Envelope bounds from Coulomb and oscillator tangents

(a) A particle in three dimensions has H = −∇² + V with V = 2 ln(r + 2) + ln(r² + 2) + √(r² + 4)/2 (ħ²/2m = 1). E(n, ℓ) is the level with n radial nodes and angular momentum ℓ. Enclose E(1, 0), E(1, 5) and E(2, 1).
(b) As in (a), with V = 2 ln(r + 2) + 8 ln(r² + 2) + √(r² + 4)/2.

Bounds are rounded outwards (lower ones down, upper ones up). Percentage gaps come from the rounded numbers as printed.

(a) Here V′ = 2/(r + 2) + 2r/(r² + 2) + r/(2√(r² + 4)), and
  (r²V′)′ = 2r²(r² + 6)/(r² + 2)² + 2r(r + 4)/(r + 2)² + r²(r² + 6)/(r² + 4)^(3/2) ≥ 0
  (V′/r)′ = −4r/(r² + 2)² − 4(r + 1)/(r²(r + 2)²) − r/(2(r² + 4)^(3/2)) ≤ 0
So V is convex in −1/r and concave in r². It lies above each tangent A − Z/r, with levels A − Z²/(2n + 2ℓ + 2)², and below each tangent B + ω²r², with levels B + ω(4n + 2ℓ + 3).

E(1, 0). The best Coulomb contact solves r³V′ = 8, near r = 1.73. At r = 5/3, Z = r²V′ = 4900/1419 + 125√61/1098 and A = V + rV′ = 980/473 + 2 ln(11/3) + 43√61/183 + ln(43/9), so E ≥ 980/473 + 2 ln(11/3) + 43√61/183 + ln(43/9) − (1225/1419 + 125√61/4392)² > 6.89. For the oscillator r³V′ = 49/2 near 2.58. At r = 5/2, ω² = V′/(2r) = 104/495 + √41/82 and B = V − rV′/2 = −130/99 + 2 ln(9/2) + 57√41/328 + ln(33/4), so E ≤ −130/99 + 2 ln(9/2) + 57√41/328 + ln(33/4) + 7√(104/495 + √41/82) < 8.68.

E(1, 5). The best Coulomb contact solves r³V′ = 98, near r = 4.36. At r = 9/2, Z = r²V′ = 16686/1157 + 729√97/776 and A = V + rV′ = 3708/1157 + 2 ln(13/2) + 89√97/194 + ln(89/4), so E ≥ 3708/1157 + 2 ln(13/2) + 89√97/194 + ln(89/4) − (8343/8099 + 729√97/10864)² > 11.70. For the oscillator r³V′ = 289/2 near 5.06. At r = 5, ω² = V′/(2r) = 62/945 + √29/116 and B = V − rV′/2 = −310/189 + 2 ln 7 + 33√29/116 + ln 27, so E ≤ −310/189 + 2 ln 7 + 33√29/116 + ln 27 + 17√(62/945 + √29/116) < 12.77.

E(2, 1). The best Coulomb contact solves r³V′ = 32, near r = 2.85. At r = 3, Z = r²V′ = 468/55 + 27√13/26 and A = V + rV′ = 156/55 + 11√13/13 + 2 ln 5 + ln 11, so E ≥ 156/55 + 11√13/13 + 2 ln 5 + ln 11 − (117/110 + 27√13/208)² > 9.15. For the oscillator r³V′ = 169/2 near 4.12. At r = 4, ω² = V′/(2r) = 7/72 + √5/40 and B = V − rV′/2 = −14/9 + 2 ln 6 + 3√5/5 + ln 18, so E ≤ −14/9 + 2 ln 6 + 3√5/5 + ln 18 + 13√(7/72 + √5/40) < 11.35.

The bounds, and their gap as a share of the state's kinetic energy, are
level | lower | upper | numerical (uncertified) | kinetic energy (uncertified) | gap
E(1, 0) | 6.89 | 8.68 | 8.263 | 1.68 | 107%
E(1, 5) | 11.70 | 12.77 | 12.398 | 2.73 | 39%
E(2, 1) | 9.15 | 11.35 | 10.746 | 2.30 | 96%

(b) Here V′ = 2/(r + 2) + 16r/(r² + 2) + r/(2√(r² + 4)), and
  (r²V′)′ = 16r²(r² + 6)/(r² + 2)² + 2r(r + 4)/(r + 2)² + r²(r² + 6)/(r² + 4)^(3/2) ≥ 0
  (V′/r)′ = −32r/(r² + 2)² − 4(r + 1)/(r²(r + 2)²) − r/(2(r² + 4)^(3/2)) ≤ 0
So V is convex in −1/r and concave in r².

E(1, 0). The best Coulomb contact solves r³V′ = 8, near r = 1.08. At r = 1, Z = r²V′ = 6 + √5/10 and A = V + rV′ = 6 + 10 ln 3 + 3√5/5, so E ≥ 6 + 10 ln 3 + 3√5/5 − (3/2 + √5/40)² > 15.9. For the oscillator r³V′ = 49/2 near 1.56. At r = 3/2, ω² = V′/(2r) = 7757/3570 and B = V − rV′/2 = −17321/4760 + 2 ln(7/2) + 8 ln(17/4), so E ≤ −17321/4760 + 2 ln(7/2) + 8 ln(17/4) + 7√(7757/3570) < 20.8.

E(1, 5). The best Coulomb contact solves r³V′ = 98, near r = 2.60. At r = 5/2, Z = r²V′ = 3275/99 + 125√41/328 and A = V + rV′ = 1310/99 + 2 ln(9/2) + 33√41/82 + 8 ln(33/4), so E ≥ 1310/99 + 2 ln(9/2) + 33√41/82 + 8 ln(33/4) − (3275/1386 + 125√41/4592)² > 29.2. For the oscillator r³V′ = 289/2 near 3.04. At r = 3, ω² = V′/(2r) = 131/165 + √13/52 and B = V − rV′/2 = −393/55 + 17√13/52 + 2 ln 5 + 8 ln 11, so E ≤ −393/55 + 17√13/52 + 2 ln 5 + 8 ln 11 + 17√(131/165 + √13/52) < 32.3.

E(2, 1). The best Coulomb contact solves r³V′ = 32, near r = 1.71. At r = 5/3, Z = r²V′ = 8050/473 + 125√61/1098 and A = V + rV′ = 4830/473 + 2 ln(11/3) + 43√61/183 + 8 ln(43/9), so E ≥ 4830/473 + 2 ln(11/3) + 43√61/183 + 8 ln(43/9) − (4025/1892 + 125√61/8784)² > 22.1. For the oscillator r³V′ = 169/2 near 2.45. At r = 5/2, ω² = V′/(2r) = 524/495 + √41/82 and B = V − rV′/2 = −655/99 + 2 ln(9/2) + 57√41/328 + 8 ln(33/4), so E ≤ −655/99 + 2 ln(9/2) + 57√41/328 + 8 ln(33/4) + 13√(524/495 + √41/82) < 28.3.

The bounds, and their gap as a share of the state's kinetic energy, are
level | lower | upper | numerical (uncertified) | kinetic energy (uncertified) | gap
E(1, 0) | 15.9 | 20.8 | 19.93 | 4.54 | 108%
E(1, 5) | 29.2 | 32.3 | 31.12 | 7.41 | 42%
E(2, 1) | 22.1 | 28.3 | 26.70 | 6.29 | 99%